Bounds on the magnetization of the Hubbard model on the stub chain at n = 2/3

Spin-½ electrons move on an infinite one-dimensional lattice with sites A, B and C in each cell. Each cell's bonds, with the far end's cell offset in brackets, are of two types:
  α (backbone): A–B, B–A(1), with t = 1
  β (stubs): A–C, with t = 0.7
Coordination numbers are 3 for A, 2 for B, and 1 for C.

  H = −Σ_bonds t T_ij + Σ_sites U d_i,

with T_ij = Σ_σ (c†_iσ c_jσ + h.c.), n_i = n_i↑ + n_i↓ and d_i = n_i↑ n_i↓. Here U = 10. There are n = 2/3 electrons per site, or 2 per cell. Let m be twice the total Sᶻ per site, and e(m) the lowest energy per site at that m. How large can m be in a ground state, with and without a field term −b m?

Bounds are rounded outwards (lower ones down, upper ones up), the lines' intercepts down and trial values Φ up. Percentages come from the printed numbers, and the percentage of saturation is rounded up.

Lower bounds come from Anderson's argument. In a symmetry-averaged state equivalent terms have equal means, so one cell of H − μ Σ n_i − 2bSᶻ has the same mean as any cluster operator h with the same total coefficient for each type of term. That mean is at least the lowest level of h over all particle numbers. The coefficients are optimized on the sites B0 A1 B1 C1, and then on B0 A1 B1 C1 A2 B2 C2, there with T_ij and S_i·S_j allowed on further pairs (S_i the spin at i), in 3 s a point. Sites are named by position, so B1 is site B of cell 1. Upper bounds are from matrix-product states of bond dimension up to 56. The gap between the two is given relative to the energy 0.5881 that the lowest trial state gains over uncorrelated sites, filled at random so as to minimize just the on-site terms. These have energy 0.

At m = 1/6, with sites numbered from 1 as listed, the coefficients on four sites, at μ = 0.28 and b = 0, round to
  h = −2(T_12 + T_23)/2 − 0.7 T_24 + 10 d_2 + 10(d_1 + d_3)/2 + 10 d_4 − 0.28 n_2 − 0.28(n_1 + n_3)/2 − 0.28 n_4.
With 0, 1, 2, … electrons the lowest levels are about 0.00, −1.80, −2.564, −2.565, −1.74, 2.81, 8.30, 17.70, 28.32. The proved minimum gives e ≥ [−2.5648 + 0.28 × 2]/3 ≥ −0.6683.

At m = 1/2, the coefficients on four sites, at μ = −0.074 and b = 0.286, round to
  h = −2(T_12 + T_23)/2 − 0.7 T_24 + 10 d_2 + 10(d_1 + d_3)/2 + 10 d_4 + 0.074 n_2 + 0.074(n_1 + n_3)/2 + 0.074 n_4 − 0.572 Sᶻ_2 − 0.572(Sᶻ_1 + Sᶻ_3)/2 − 0.572 Sᶻ_4.
The levels are about 0.00, −1.75, −2.047, −2.046, −1.08, 3.75, 9.36, 19.20, 30.44. The proved minimum gives e ≥ [−2.0469 − 0.074 × 2 + 0.286 × 1.5]/3 ≥ −0.5887.

The table's other lower bounds, including all those on 7 sites, come from separate certificates that are not shown. Unless stated otherwise, what follows uses the better lower bound in each row. Full polarization is m = 2/3. Each certificate holds at every m, as a line of slope b below e(m).
m | lower bound, 4 sites | lower bound, 7 sites | upper bound | gap | the better bound's line
0 | −0.6683 | −0.6099 | −0.5881 | 3.7% | −0.6099
1/6 | −0.6683 | −0.6085 | −0.5775 | 5.3% | −0.6155 + 0.042m
2/9 | −0.6671 | −0.6049 | −0.5737 | 5.3% | −0.6247 + 0.089m
1/3 | −0.6363 | −0.5901 | −0.5641 | 4.4% | −0.6425 + 0.157m
4/9 | −0.6046 | −0.5683 | −0.5467 | 3.7% | −0.6799 + 0.251m
1/2 | −0.5887 | −0.5542 | −0.5360 | 3.1% | −0.6817 + 0.255m
2/3 | −0.5261 | −0.5096 | −0.5000 | 1.6% | –
At full polarization any large enough b will do, so no line is listed.

Without a field, no line may lie above a trial energy at the ground state's m. Here the state with m = 0 reaches −0.5881, so m ≤ (−0.5881 + 0.6425)/0.157 ≤ 0.35. That is 53% of saturation at most. By convexity and spin reversal e(0) is the minimum, so full polarization costs at least −0.5096 + 0.5881 = 0.0785 and at most −0.5000 + 0.6099 = 0.1099 per site. To beat the state with m = 4/9, saturation needs b ≥ (−0.5096 + 0.5467)/(2/9) ≥ 0.166.

In a field, m minimizes e − bm. A line a + sm and a trial value Φ of e − bm then require a + (s − b)m ≤ Φ.
  At b = 0.06 the state with m = 0 reaches −0.5881, so m ≤ (−0.5881 + 0.6817)/(0.255 − 0.06) ≤ 0.48.
  At b = 0.1 the state with m = 1/3 reaches −0.5974, so m ≤ (−0.5974 + 0.6817)/(0.255 − 0.1) ≤ 0.55.
  At b = 0.16 the state with m = 4/9 reaches −0.6178, so m ≥ (−0.6178 + 0.6099)/(0 − 0.16) ≥ 0.04.
  At b = 0.2 the state with m = 1/2 reaches −0.6360, so m ≥ (−0.6360 + 0.6099)/(0 − 0.2) ≥ 0.13.

Convexity also brackets the field that holds a given m between chords (lower limits under 0.01 are left out):
  m = 1/6: b ≤ (−0.5000 + 0.6085)/0.5 ≤ 0.22
  m = 2/9: b ≤ (−0.5000 + 0.6049)/(4/9) ≤ 0.24
  m = 1/3: b ≤ (−0.5000 + 0.5901)/(1/3) ≤ 0.28
  m = 4/9: b ≥ (−0.5683 + 0.5881)/(4/9) ≥ 0.04 and b ≤ (−0.5000 + 0.5683)/(2/9) ≤ 0.31
  m = 1/2: b ≥ (−0.5542 + 0.5737)/(5/18) ≥ 0.07 and b ≤ (−0.5000 + 0.5542)/(1/6) ≤ 0.33